Raising a lower bound with cutting planes, one fixed square at a time: one Ge–C π bond and one empty orbital of GeC at 1.71 Å

GeC, with its nuclei 1.71 Å apart along z. We keep 2 electrons in 3 atom-centred combinations of RHF/def2-TZVP orbitals, and freeze the other 36. They are 1 = px(Ge), 2 = px(C), 3 = pz(C).

Let a_p and b_p remove an up and a down electron from orbital p, and E_pq = a_p†a_q + b_p†b_q. Then H = Σ h_pq E_pq + ½ Σ (pq|rs) (E_pq E_rs − δ_qr E_ps) is defined by these rounded integrals, with h_pq = h_qp and (pq|rs) = (qp|rs) = (rs|pq). Any others are set to zero. That can drop small repulsion integrals, apart from their mean field, which we add to h. With that and the rounding, this H is only a model of the active space. Energies are in millihartree.
h11 = −513, h22 = −736, h33 = −698, h12 = −99
(11|11) = 366, (11|22) = 261, (11|33) = 259, (22|22) = 591, (22|33) = 541, (33|33) = 618
(12|12) = 6, (13|13) = 6, (23|23) = 30
(22|12) = −7, (33|12) = −10
(13|23) = −3

E₀ is the lowest energy of this finite-basis H for N↑ = 1 up and N↓ = 1 down electrons. Write u_p = a_p†a_p and d_p = b_p†b_p for the occupations. ⟨H⟩ is linear in the moments, the expectation values of normal-ordered products, which make up the reduced density matrices (RDMs). As H is real, we can take the state to be real, so that a product and its adjoint have the same moment. We also average every state over exchanging up and down, so that ⟨d1⟩ = ⟨u1⟩ and so on. Minimizing ⟨H⟩ over all values of the moments that meet a chosen set of necessary conditions is a semidefinite program, and gives a lower bound (the variational 2-RDM method, or bootstrap).

The N-representability conditions that we impose are:
- Sum rules: ⟨(N↑ − 1)X⟩ = ⟨(N↓ − 1)X⟩ = 0, where X is 1, a_p†a_q or b_p†b_q.
- Box bounds: a product of occupations has a moment between 0 and 1, and any other moment is within ±0.5.
- ⟨A†A⟩ ≥ 0 for each single operator A that is a product of one or two creators or annihilators.
- The square O†O has ⟨O†O⟩ ≥ 0 for every real combination O of the operators in a chosen basis, so that their moment matrix ⟨A†B⟩ is positive semidefinite. It has a block for each way of changing N↑ and N↓, up to exchanging them: a†a (with b†b and 1), a†b, aa, ba, a†a†, a†b†, a and a†. Complete blocks give the P (pair), Q (hole pair) and G (particle–hole) conditions. With only two electrons, P alone would already be exact.

This H is small enough to diagonalize, so we do that first. To make a trial state, we take the main kets of the exact lowest state, and optimize and round their amplitudes. This trial state, which we don't normalize, gives an upper bound. In its kets, pq creates the singlet pair a_p†b_q† + a_q†b_p†, and pp creates a_p†b_p†.
ψ = 50|12⟩ + 45|22⟩ + 21|11⟩ − 3|33⟩
Its energy is U ≈ −1118.074, and its correlation energy, counted from the determinant of its most occupied natural orbitals, is 24. The orbitals hold 0.79, 1.21 and 0.00 electrons. By the gap we mean U minus the lower bound, and by a gain or loss a rise or fall of the lower bound. We also solve with complete blocks beforehand, and use that bound and E₀ to judge our progress and decide when to stop.

We start with an empty basis. The bound is then −1316.0.

Instead of enlarging the basis, we now add cutting planes: single conditions ⟨O†O⟩ ≥ 0, in which O has up to 4 terms with fixed coefficients. The problem is then a linear program. The most violated cut on a few operators is the lowest eigenvector of their moment matrix at the minimizer. We also try 1 − θ times that matrix plus θ times the trial state's, which favours an O that nearly annihilates ψ. The eigenvectors are scaled and rounded to integers.

If the square averages to −v at the minimizer and to s in ψ, then moving the minimizer a fraction v/(v + s) of the way to ψ satisfies the cut. So its gain has the ceiling gap × v/(v + s). At each step we search all the operators, in the basis or not, for small sets that give a violated cut, and shortlist up to ten by cheap estimates that use ψ. We make their cuts for θ = 0, 0.5, 0.8 and 0.95, and discard any that the minimizer satisfies. We try the rest by solving again, and keep the best. Those that we show or work through are picked afterwards: the winner, and a random sample that favours cuts from the same set. Choices are made before rounding, and ties or very near ties are broken arbitrarily. Gains, losses and computed bounds follow from the rounded gaps, so a very small gain or loss shows as zero. Moments, matrix entries, weights and other diagnostics are each rounded from unrounded values, so they can disagree in the last digits, or show as zero when small. Numbers are computed in floating point unless they are called proved. Proved bounds are rounded outwards, and the windows between them come from the printed numbers, as do percentages. By the minimizer we mean the optimal moments, taken near their analytic centre if they aren't unique.

Steps 1 to 6, showing only what we keep:
step | gap | θ | O | ⟨O†O⟩ | in ψ | ceiling | gain
1 | 197.9 | 0.5 | 2 a1†b1† + 2 a1†b2† + a2†b2† | −8.0 | 0.03 | 197 | 32.0
2 | 165.9 | 0 | a2†a3 + b2†b3 | −1.0 | <0.01 | 166 | 30.0
3 | 135.9 | 0 | b2a2 + b3a3 | −1.0 | 0.24 | 110 | 30.0
4 | 105.9 | 0 | a1†a3 + a3†a1 + b3†b1 − b3†b2 | −3.5 | 0.53 | 92 | 21.0
5 | 84.9 | 0 | a1†b1† + a1†b2† + a2†b1† | −2.0 | 0.41 | 70 | 8.0
6 | 76.9 | 0.95 | 5 b1a1 − 2 b2a1 | −8.0 | <0.01 | 77 | 3.2

The dual solution is a certificate: it writes ⟨H⟩ as the bound plus nonnegative terms, such as weighted squares. A term's slack is its value in ψ, so the slacks add up to the gap and show where the bound, or ψ, falls short. In a tight certificate, an operator's square can therefore have a large weight only if the operator nearly annihilates ψ. A certificate's split into squares isn't unique, so squares that we quote in different places can come from different splits.

Step 7. The gap is 73.7. We try 20 cuts, and show 7.
Terms with most slack, taking at most one from each block: 364(0.5 − ⟨a1†a2⟩) has 21; 162⟨u1d1⟩ has 10.
The minimizer has ⟨u1d2⟩ = 0.5 (0.33 in ψ) and ⟨u2⟩ = 0.5 (0.61 in ψ). For A = d2, B = u1 and C = b2†b1,
⟨A†A⟩ = ⟨u2⟩ = 0.5
⟨A†B⟩ = ⟨u1d2⟩ = 0.5, ⟨B†B⟩ = ⟨u1⟩ = 0.5
⟨A†C⟩ = ⟨a1†a2⟩ = 0.5, ⟨B†C⟩ = ⟨d1a1†a2⟩ = 0.10, ⟨C†C⟩ = ⟨u1⟩ − ⟨u1u2⟩ = 0.5
In ψ, these entries are 0.605; 0.334, 0.393; 0.441, 0.14, 0.393.
θ | O | ⟨O†O⟩ | in ψ | ceiling | gain
0 | 3A − 2B − 2C | −2.7 | 0.41 | 64 | 32.2
0.8 | 5A − 4C − 3B | −7.6 | 0.65 | 68 | 45.1
0.95 | 2C − 2A + B | −1.1 | 0.08 | 69 | 50.0
0 | 3 u2 − 2 a2†a1 − 2 d1 | −2.7 | 0.41 | 64 | 32.2
0.8 | 4 a1†b2 − 3 a1†b1 | −5.1 | 0.12 | 72 | 41.9
0.8 | 2 b1a1 − b2a2 | −1.6 | <0.01 | 74 | 17.5
0.95 | 6 a1†b1† + 5 a1†b2† | −12 | 0.1 | 73 | 19.4
We keep the square of 2 b2†b1 − 2 d2 + u1. The operator d2 − 1.3 b2†b1 takes an electron from the antibonding combination of px(C) and px(Ge), φ2 − 1.3φ1 (where φ_p is orbital p), which holds only 0.05 down electrons. So its square averages to only 0.12 in ψ, against 0.61 for d2 alone.

Step 8. The gap is 23.68. We try 21 cuts, and show 8.
The minimizer has ⟨u1⟩ = 0.5 (0.39 in ψ). For A = a1†b1† and B = a1†b2†,
⟨A†A⟩ = 1 − 2⟨u1⟩ + ⟨u1d1⟩ = 0
⟨A†B⟩ = −⟨a1†a2⟩ + ⟨d1a1†a2⟩ = −0.262, ⟨B†B⟩ = 1 − ⟨u1⟩ − ⟨u2⟩ + ⟨u1d2⟩ = 0.5
In ψ, these entries are 0.272; −0.301, 0.3357.
θ | O | ⟨O†O⟩ | in ψ | ceiling | gain
0 | 2A + B | −0.55 | 0.22 | 16.9 | 4.89
0.5 | 3A + 2B | −1.1 | 0.18 | 20.4 | 6.26
0.8 | 4A + 3B | −1.8 | 0.15 | 21.9 | 7.02
0.95 | 7A + 6B | −4.0 | 0.13 | 22.9 | 6.50
0 | 4 d2 − 3 u1 − 2 b2†b1 | −2.1 | 1.4 | 14.2 | 1.81
0 | 2 a1†b2 − a1†b1 | −0.55 | 0.21 | 17.1 | 4.89
0.8 | 2 a2†b1 + a1†b2 + a3†b3 | −1.3 | <0.01 | 23.7 | 0.00
0.5 | 5 a1†b1† + 2 a1†b2† + 2 a2†b1† | −6.3 | 0.12 | 23.2 | 8.69
We keep the square of 5 a1†b1† + 2 a1†b2† + 2 a2†b1†. The operator a2†b1† + 0.8 a1†b1† puts an electron into the bonding combination of px(C) and px(Ge), φ2 + 0.8φ1, which already holds 0.95 up electrons. So its square averages to only 0.028 in ψ, against 0.34 for a2†b1† alone.

Step 9. The gap is 14.99. We try 11 cuts, and show 4.
Terms with most slack: the square of b2a2 + b3a3 with weight 30 has 7.1; the square of a1†a3 + a3†a1 + b3†b1 − b3†b2 with weight 6.0 has 3.2; the square of b2†b1 − d2 + 0.5 u1 with weight 153 has 3.1.
The minimizer has ⟨a1†b2†b1a2⟩ = 0.5 (0.33 in ψ; coefficient 12 in ⟨H⟩) and ⟨u1⟩ = 0.50 (0.39 in ψ). For A = a1†b2† and B = a2†b1†,
⟨A†A⟩ = 1 − ⟨u1⟩ − ⟨u2⟩ + ⟨u1d2⟩ = 0.36
⟨A†B⟩ = ⟨a1†b2†b1a2⟩ = 0.5, ⟨B†B⟩ = 1 − ⟨u1⟩ − ⟨u2⟩ + ⟨u1d2⟩ = 0.36
In ψ, these entries are 0.33565; 0.33445, 0.3357.
θ | O | ⟨O†O⟩ | in ψ | ceiling | gain
0 | A − B | −0.28 | 0.002 | 14.9 | 0.46
0.95 | 7 b1a1 − 3 b2a1 | −0.25 | 0.001 | 14.9 | 0.59
0.95 | 7 b1a1 − 3 b1a2 | −0.25 | 0.001 | 14.9 | 0.59
0.5 | b2a1 − b1a2 | −0.28 | 0 | 15.0 | 0.46
We keep the square of 7 b1a1 − 3 b2a1. To see why b1a1 and b2a1 go together, note that b1a1|11⟩ = b2a1|12⟩. These kets have amplitudes 21 and 50 in ψ, so they cancel in b1a1 − 0.42 b2a1. Its square averages to 0 in ψ, against 0.059 for b1a1 alone.

Step 10. The gap is 14.40. We try 11 cuts, and show 7.
The minimizer has ⟨a2†b2†b3a3⟩ = −0.09 (−0.02 in ψ; coefficient 60 in ⟨H⟩) and ⟨u2d2⟩ = 0.18 (0.27 in ψ). For A = b3a3 and B = b2a2,
⟨A†A⟩ = ⟨u3d3⟩ = 0
⟨A†B⟩ = ⟨a2†b2†b3a3⟩ = −0.090, ⟨B†B⟩ = ⟨u2d2⟩ = 0.18
In ψ, these entries are 0.0012; −0.018, 0.27.
θ | O | ⟨O†O⟩ | in ψ | ceiling | gain
0 | 2A + B | −0.18 | 0.20 | 6.8 | 2.71
0.5 | 4A + B | −0.54 | 0.15 | 11.3 | 4.07
0.8 | 7A + B | −1.1 | 0.08 | 13.4 | 2.98
0.95 | 11A + B | −1.8 | 0.02 | 14.2 | 2.16
0 | b2a1 − b1a2 | −0.25 | 0 | 14.4 | 0.33
0.95 | 8 a1†b1† + 7 a1†b2† | −2.3 | 0.15 | 13.5 | 0.43
0.5 | a1†b2† − a2†b1† | −0.25 | 0.002 | 14.3 | 0.33
We keep the square of 4 b3a3 + b2a2. Since b3a3 takes an electron from the nearly empty pz(C), it nearly annihilates ψ, and its square averages to only 0.0012 there.

Step 11. The gap is 10.33. We try 11 cuts, and show 5.
Terms with most slack: the square of a1†a3 + a3†a1 + b3†b1 − b3†b2 with weight 6.0 has 3.2; 18(0.5 − ⟨a1†b2†b1a2⟩) has 3.0; the square of b2†b1 − d2 + 0.5 u1 with weight 119 has 2.4.
The minimizer has ⟨a1†b2†b1a2⟩ = 0.5 (0.33 in ψ; coefficient 12 in ⟨H⟩). For A = b2a1 and B = b1a2,
⟨A†A⟩ = ⟨u1d2⟩ = 0.377
⟨A†B⟩ = ⟨a1†b2†b1a2⟩ = 0.5, ⟨B†B⟩ = ⟨u1d2⟩ = 0.377
In ψ, these entries are 0.33; 0.33, 0.33.
θ | O | ⟨O†O⟩ | in ψ | ceiling | gain
0 | A − B | −0.25 | 0 | 10.3 | 2.03
0.5 | a1†b1 + a2†b2 | −0.25 | 0 | 10.3 | 1.47
0.95 | 8 a1†b1† + 7 a1†b2† | −2.3 | 0.15 | 9.7 | 0.18
0.5 | 4 a1†b1† + 3 a2†b1† | −0.63 | 0.15 | 8.3 | 1.69
0.95 | a1†b2† − a2†b1† | −0.25 | 0.002 | 10.2 | 0.99
We keep the square of b2a1 − b1a2. Note that b1a2|12⟩ = b2a1|12⟩. So this ket of ψ is annihilated by b1a2 − b2a1. Its square averages to 0 in ψ, against 0.33 for b1a2 alone.

Step 12. The gap is 8.30. We try 16 cuts, and show 6.
The minimizer has ⟨u1⟩ = 0.48 (0.39 in ψ). For A = a1†b1† and B = a1†b2†,
⟨A†A⟩ = 1 − 2⟨u1⟩ + ⟨u1d1⟩ = 0.108
⟨A†B⟩ = −⟨a1†a2⟩ + ⟨d1a1†a2⟩ = −0.2427, ⟨B†B⟩ = 1 − ⟨u1⟩ − ⟨u2⟩ + ⟨u1d2⟩ = 0.465
In ψ, these entries are 0.272; −0.3010, 0.336.
θ | O | ⟨O†O⟩ | in ψ | ceiling | gain
0 | 2A + B | −0.074 | 0.22 | 2.09 | 0.19
0.5 | 3A + 2B | −0.080 | 0.18 | 2.55 | 0.25
0.95 | 7 a1†b2 − 6 a1†b1 | −2.9 | 0.03 | 8.2 | 2.13
0.5 | 3 a1†b2 − 2 a1†b1 + 2 a3†b3 | −2.2 | 0.16 | 7.7 | 0.00
0.95 | 2 b1a1 − b2a2 | −0.24 | 0.001 | 8.3 | 0.00
0 | 2 a1†b1† + a2†b1† | −0.074 | 0.22 | 2.09 | 0.19
We keep the square of 7 a1†b2 − 6 a1†b1. The operator a1†b1 − 0.8 a1†b2 takes an electron from the antibonding combination of px(Ge) and px(C), φ1 − 0.8φ2, which holds only 0.05 down electrons. So its square averages to only 0.026 in ψ, against 0.33 for a1†b1 alone.

Step 13. The gap is 6.17. We try 21 cuts, and show 8.
The minimizer has ⟨u1⟩ = 0.35 (0.39 in ψ) and ⟨d1a1†a2⟩ = 0.124 (0.140 in ψ; coefficient 0 in ⟨H⟩). For A = a1†b1 and B = a1†b2,
⟨A†A⟩ = ⟨u1⟩ − ⟨u1d1⟩ = 0.3004
⟨A†B⟩ = ⟨a1†a2⟩ − ⟨d1a1†a2⟩ = 0.3315, ⟨B†B⟩ = ⟨u2⟩ − ⟨u1d2⟩ = 0.3476
In ψ, these entries are 0.33445; 0.301003, 0.2709.
θ | O | ⟨O†O⟩ | in ψ | ceiling | gain
0 | 9A − 8B | −1.2 | 1.1 | 3.2 | 0.68
0.5 | A − B | −0.015 | 0.0033 | 5.1 | 1.09
0.8 | 12B − 11A | −1.1 | 0.01 | 6.1 | 1.38
0.95 | 11B − 10A | −0.83 | 0.003 | 6.1 | 1.14
0.95 | b3a1 − b3a2 + b1a3 | −0.38 | 0 | 6.2 | 0.00
0.95 | 13 b3a3 + b2a2 | −0.78 | 0.005 | 6.1 | 0.55
0.8 | 11 a1†b1† + 10 a1†b2† | −0.83 | 0.27 | 4.7 | 0.31
0 | 9 a2†b1† + 8 a1†b1† | −1.2 | 1.3 | 3.0 | 0.66
We keep the square of 12 a1†b2 − 11 a1†b1. The operator a1†b2 − 1.3 a1†b1 takes an electron from the antibonding combination of px(C) and px(Ge), φ2 − 1.3φ1, which holds only 0.05 down electrons. So its square averages to only 0.054 in ψ, against 0.27 for a1†b2 alone.

Step 14. The gap is 4.79. We try 20 cuts, and show 7.
The minimizer has ⟨a2†b2†b3a3⟩ = −0.049 (−0.018 in ψ; coefficient 60 in ⟨H⟩). For A = b2†b3 and B = a3†a2,
⟨A†A⟩ = ⟨u3⟩ − ⟨u2u3⟩ = 0
⟨A†B⟩ = ⟨a2†b2†b3a3⟩ = −0.0488, ⟨B†B⟩ = ⟨u2⟩ − ⟨u2u3⟩ = 0.67
In ψ, these entries are 0.001204; −0.01806, 0.6054.
θ | O | ⟨O†O⟩ | in ψ | ceiling | gain
0 | 12A + B | −0.50 | 0.35 | 2.82 | 0.12
0.5 | 16A + B | −0.89 | 0.34 | 3.5 | 0.16
0.8 | 21A + B | −1.4 | 0.38 | 3.8 | 0.16
0.95 | 25A + B | −1.8 | 0.45 | 3.8 | 0.15
0.8 | 21 a2†a3 + b3†b2 | −1.4 | 0.38 | 3.8 | 0.16
0.8 | 16 a1†b2 − 15 a1†b1 | −0.87 | 0.12 | 4.2 | 0.01
0 | 7 b3a3 + b2a2 | −0.29 | 0.077 | 3.8 | 0.78
We keep the square of 7 b3a3 + b2a2. Note that b3a3|33⟩ = b2a2|22⟩. These kets have amplitudes −3 and 45 in ψ, so they cancel in b3a3 + 0.067 b2a2. Its square averages to less than 0.000001 in ψ, against 0.0012 for b3a3 alone.

Step 15. The gap is 4.01. We try 9 cuts, and show 5.
Terms with most slack: the square of a1†a3 + a3†a1 + b3†b1 − b3†b2 with weight 6.0 has 3.2.
The minimizer has ⟨d3a1†a2⟩ = 0.08 (0.00 in ψ; coefficient −40 in ⟨H⟩) and ⟨a1†b3†b1a3⟩ = −0.07 (0.00 in ψ; coefficient 12 in ⟨H⟩). For A = b3a1, B = b1a3 and C = b2a3,
⟨A†A⟩ = ⟨u1d3⟩ = 0
⟨A†B⟩ = ⟨a1†b3†b1a3⟩ = −0.065, ⟨B†B⟩ = ⟨u1d3⟩ = 0
⟨A†C⟩ = ⟨a1†b3†b2a3⟩ = 0.065, ⟨B†C⟩ = ⟨d3a1†a2⟩ = 0.075, ⟨C†C⟩ = ⟨u2d3⟩ = 0
In ψ, these entries are 0; 0, 0; 0, 0, 0.
θ | O | ⟨O†O⟩ | in ψ | ceiling | gain
0 | A + B − C | −0.41 | 0 | 4.0 | 0.00
0.5 | 9 a1†b2 − 8 a1†b1 | −0.024 | 0.0033 | 3.5 | 0.02
0.8 | 31 b1a1 − 13 b2a1 | −0.057 | 0.0001 | 4.0 | 0.02
0.8 | 31 b1a1 − 13 b1a2 | −0.057 | 0.0001 | 4.0 | 0.02
0 | b3a2 + b2a3 | −0.019 | 0 | 4.0 | 0.08
We keep the square of b3a2 + b2a3. Since b2a3 takes an electron from the nearly empty pz(C), it nearly annihilates ψ, and its square averages to about 0 there.

Step 16. The gap is 3.93. We try 13 cuts, and show 8.
The minimizer has ⟨u3d3⟩ = 0 (0.0012 in ψ). For A = b3a3 and B = b2a2,
⟨A†A⟩ = ⟨u3d3⟩ = 0
⟨A†B⟩ = ⟨a2†b2†b3a3⟩ = −0.019, ⟨B†B⟩ = ⟨u2d2⟩ = 0.266
In ψ, these entries are 0.0012; −0.018, 0.27.
θ | O | ⟨O†O⟩ | in ψ | ceiling | gain
0 | 12A + B | −0.19 | 0.011 | 3.7 | 0.16
0.5 | 13A + B | −0.23 | 0.005 | 3.8 | 0.15
0.8 | 14A + B | −0.27 | 0.001 | 3.9 | 0.14
0.95 | 15A + B | −0.30 | 0 | 3.9 | 0.13
0.95 | 10 a1†b2 − 9 a1†b1 | −0.024 | 0 | 3.9 | 0.03
0 | 26 a2†b3 − a3†b2 | −0.38 | 0.48 | 1.74 | 0.04
0.5 | 12 b1a1 − 5 b2a1 | −0.010 | 0.0005 | 3.7 | 0.03
0 | 12 b1a1 − 5 b1a2 | −0.010 | 0.0005 | 3.7 | 0.03
We keep the square of 12 b3a3 + b2a2.

Step 17. The gap is 3.77. We try 13 cuts, and show 6.
The minimizer has ⟨a2†b2†b3a3⟩ = −0.030 (−0.018 in ψ; coefficient 60 in ⟨H⟩). For A = b3a3 and B = b2a2,
⟨A†A⟩ = ⟨u3d3⟩ = 0.00315
⟨A†B⟩ = ⟨a2†b2†b3a3⟩ = −0.02995, ⟨B†B⟩ = ⟨u2d2⟩ = 0.265
In ψ, these entries are 0.00120; −0.01806, 0.271.
θ | O | ⟨O†O⟩ | in ψ | ceiling | gain
0 | 9A + B | −0.019 | 0.043 | 1.16 | 0.06
0.5 | 11A + B | −0.013 | 0.019 | 1.53 | 0.02
0.95 | a1†a3 + b1†b3 | −0.12 | 0.002 | 3.7 | 0.00
0.8 | 10 a1†b2 − 9 a1†b1 | −0.024 | 0 | 3.8 | 0.04
0.5 | 12 b1a1 − 5 b2a1 | −0.010 | 0.0005 | 3.6 | 0.03
0.5 | 12 b1a1 − 5 b1a2 | −0.010 | 0.0005 | 3.6 | 0.03
We keep the square of 9 b3a3 + b2a2.

Steps 18 and 19, showing only what we keep:
step | gap | θ | O | ⟨O†O⟩ | in ψ | ceiling | gain
18 | 3.71 | 0.8 | 10 a1†b2 − 9 a1†b1 | −0.024 | 0 | 3.7 | 0.04
19 | 3.67 | 0 | 12 b1a1 − 5 b2a1 | −0.0095 | 0.00054 | 3.5 | 0.02

With 19 cuts, the bound is −1121.72 and the gap is 3.65. We stop here, because our limited search finds no candidate that gains much, though a wider one might. These are the cuts' weights in the final certificate, and what each is now worth:
step | gain when added | weight now | loss if removed now
1 | 32.0 | 3.0 | 13.38
2 | 30.0 | 0 | 0.00
3 | 30.0 | 0 | 0.00
4 | 21.0 | 6.0 | 21.05
5 | 8.0 | 0 | 0.00
6 | 3.2 | 0.32 | 0.01
7 | 50.0 | 0 | 0.00
8 | 8.69 | 1.5 | 3.69
9 | 0.59 | 0 | 0.00
10 | 4.07 | 0 | 0.00
11 | 2.03 | 0 | 0.00
12 | 2.13 | 0 | 0.00
13 | 1.38 | 0.18 | 0.07
14 | 0.78 | 0.63 | 0.02
15 | 0.08 | 30 | 0.30
16 | 0.16 | 0 | 0.00
17 | 0.06 | 2.8 | 0.05
18 | 0.04 | 1.6 | 0.03
19 | 0.02 | 3.0 | 0.02
Putting the cuts' terms into the basis instead (22 more operators), so that the solver can choose the coefficients, leaves a gap of 1.599.

For comparison, we can always take the most violated cut that we find, with θ = 0. That gives these cuts and gaps: b3a1 − b3a2 + b1a3 − b2a3 → 173.9; a1†b1 − a1†b2 − a2†b2 + a3†b3 → 146.9; b1a1 − b2a1 + b2a2 + b3a3 → 119.9; a1†a3 + a2†a3 + b1†b3 + b2†b3 → 107.3; b1a1 − b2a2 − b3a3 → 90.4; b3a1 − b3a2 − b1a3 + b2a3 → 88.9; 2 a1†a3 − 2 b1†b3 − a3†a2 → 74.4; b2a1 + b1a2 − b2a2 + b3a3 → 70.5; 2 a3†a2 − a3†a1 + b1†b3 + b3†b2 → 69.1; b1a1 − b2a2 + b3a3 → 68.5. After as many cuts, the search above had 10.33.

Completing every block, which gives all of P, Q and G, would leave a gap of 0.015. Adding the T1 and T2 conditions as well, ⟨O†O + OO†⟩ ≥ 0 for every cubic O, would leave 0.015.

For a proof in whole numbers, we take the conditions that we chose, and leave out operators or split blocks wherever that loses little. We then search for whole numbers near their sum-of-squares certificate for 20⟨H⟩, by lattice reduction and simulated annealing, having found nothing good enough for 2⟨H⟩, 4⟨H⟩ or 10⟨H⟩.

Single squares, with |O|² = O†O: 120|a1†a3 + a3†a1 + b3†b1 − b3†b2|² + 3|12 a1†b2 − 11 a1†b1|² + 32|10 a1†b2 − 9 a1†b1|² + 600|b3a2 + b2a3|² + 15|7 b3a3 + b2a2|² + 55|9 b3a3 + b2a2|² + 62|12 b1a1 − 5 b2a1|² + 60|2 a1†b1† + 2 a1†b2† + a2†b2†|² + 30|5 a1†b1† + 2 a1†b2† + 2 a2†b1†|²
Sum rules: (N↑ − 1)(−20902 − 24989 u1 − 800 a1†a2 − 14895 u2 − 14636 u3 + 353 d1 − 792 b1†b2 + 11690 d2 + 7170 d3)
Subtract the averages of all these from 20⟨H⟩. For example, these coefficients of 20⟨H⟩ split as follows:
⟨a1†a2⟩: −7920 = −8712 (single squares) + 792 (sum rules)
⟨a1†b2†b1a2⟩: 240 = 240 (single squares)
⟨a1†b1†b2a2⟩: 240 = 240 (single squares)
⟨d2a1†a2⟩: −560 = 240 (single squares) − 792 (sum rules) − 8 (remainder)
⟨a1†b1†b3a3⟩: 240 = 240 (single squares)
⟨a1†b2†b3a3⟩: −240 = −240 (single squares)
⟨a2†b2†b3a3⟩: 1200 = 1200 (single squares)
The remainder is −22432 + 32⟨u3⟩ + 50084⟨u1u2⟩ + 50105⟨u1u3⟩ + 4⟨u1d1⟩ − ⟨u1d2⟩ + 2837⟨u1d3⟩ + 50091⟨u2u3⟩ + 1580⟨u2d3⟩ − 8⟨d2a1†a2⟩ − 8⟨d3a1†a2⟩, which by the box bounds is at least −22441.
So E₀ ≥ −22441/20. The computed bound was −1121.72, so this shorter proof gives up 0.33.

With the trial state, we have proved −1122.05 ≤ E₀ ≤ −1118.07, a window of 3.98, or 17% of ψ's correlation energy. Our earlier diagonalization gave E₀ ≈ −1118.09, so the lower bound is off by 3.96 and the upper by 0.02.